Diffusion coefficient of a two-lane exclusion process

Each site of an infinite chain is a rung, with no particle (0), one in the upper (U) or lower (L) lane, or both (2). Strings of adjacent sites change at these rates:
U0 ⇌ 0U: 4 both ways
UL ⇌ 02: 1 both ways
20 ⇌ LU: 1 both ways
2L ⇌ L2: 1/4 both ways
L0 ⇌ 0L: 1 both ways
LU ⇌ 02: 1/4 both ways
20 ⇌ UL: 1/4 both ways
2U ⇌ U2: 1/16 both ways
U ⇌ L: 1 forward, 2/3 back
In equilibrium the sites are independent, and 0, U, L, 2 have probabilities 1/2, 1/6, 1/4, 1/12. Particles are conserved, so there is no gap: if nothing else is conserved, hydrodynamics predicts that a wave of small wave number k relaxes at the rate Dk². Bound the Green–Kubo coefficient D.

Bounds are rounded outwards (lower ones down, upper ones up). Percentages come from the printed bounds, and the one after “at least” is rounded down.

The density is 7/12, and the particle number's variance per site is χ = 59/144. By the Varadhan–Spohn formula, Dχ is the infimum of ΣPc(d + δG)². The sum is over the forward moves, of probability P, rate c and particle displacement d, and δG is the change in any weighted count G of local patterns. G = 0 gives Dχ ≤ (1/12)(4) + (1/24) + (1/24) + (1/48)(1/4) + (1/8) + (1/24)(1/4) + (1/24)(1/4) + (1/72)(1/16) = 655/1152, so D ≤ 655/472.

Upper bounds. Let N count a pattern, with * for any site. Scaling one count optimally removes b²/A, where b = ΣPc·d·δG and A = ΣPc·δG². For G = N(LU) − N(UL), the flux Pc, in units of 1/55296, splits by (d, δG), apart from (0, 0), as (0, −1): 2240, (0, 1): 2240, (1, −2): 1160, (1, −1): 7904, (1, 0): 17315, (1, 1): 4866, (1, 2): 195. The distinct gains from a pattern of up to 2 sites that contains no 0, alone or less its mirror image:
G | b | A | D ≤
N(UL) | 23/512 | 367/1536 | 1.368
N(U2) | 11/512 | 571/10368 | 1.368
N(L2) | −1/512 | 13/288 | 1.388
N(LU) − N(UL) | −23/256 | 0.4100 | 1.340
N(2U) − N(U2) | −11/256 | 0.1137 | 1.349
N(2L) − N(L2) | 1/256 | 0.09400 | 1.388
Together, N(LU) − N(UL) and N(2U) − N(U2) have A = [[11335,−389], [−389,3143]]/27648 and b = (−23/256, −11/256). The weights −A⁻¹b = (0.233, 0.407) remove b·A⁻¹b, and give D ≤ 1.294.

Lower bounds. Take other reversible rates a, of either sign, on the same moves, such that forward minus backward rates in a window equal h(window less its last site) − h(window less its first). Then ΣPa·δG = 0 for every G, and Cauchy–Schwarz gives Dχ ≥ (ΣPad)²/Σ(Pa²/c).
With each rule padded to 2 sites (an odd extra site goes on the right), take a = 9 for U0→0U, 6 for UL→02, 6 for 20→LU, 3 for 2L→L2, 5 for L0→0L, 2 for LU→02, 2 for 20→UL, −1 for 2U→U2, and otherwise 0. Then h = 9[U] + 5[L] + 8[2], where brackets test a pattern. So Dχ ≥ (301/144)²/(1457/144), and D ≥ 1.053.

Optimizing over all patterns, or all such rates, within a window:
sites | independent choices of a | D ≥ | D ≤ | seconds
2 | 4 | 1.054 | 1.294 | <0.01
3 | 10 | 1.196 | 1.274 | 0.07
4 | 51 | 1.241 | 1.269 | 1
5 | 192 | 1.256 | – | 2

So 1.256 ≤ D ≤ 1.269, a width of 1.0% of the upper bound. The uncorrelated estimate G = 0 is too high by at least 9.3%. With the same rates at other densities (a on 4 sites, G on 3):
density | bound from G = 0 | D ≥ | D ≤
47/532 | 2.068 | 2.014 | 2.035
17/70 | 1.845 | 1.733 | 1.769
11/10 | 0.8087 | 0.7062 | 0.7188
69/44 | 0.4177 | 0.3784 | 0.3813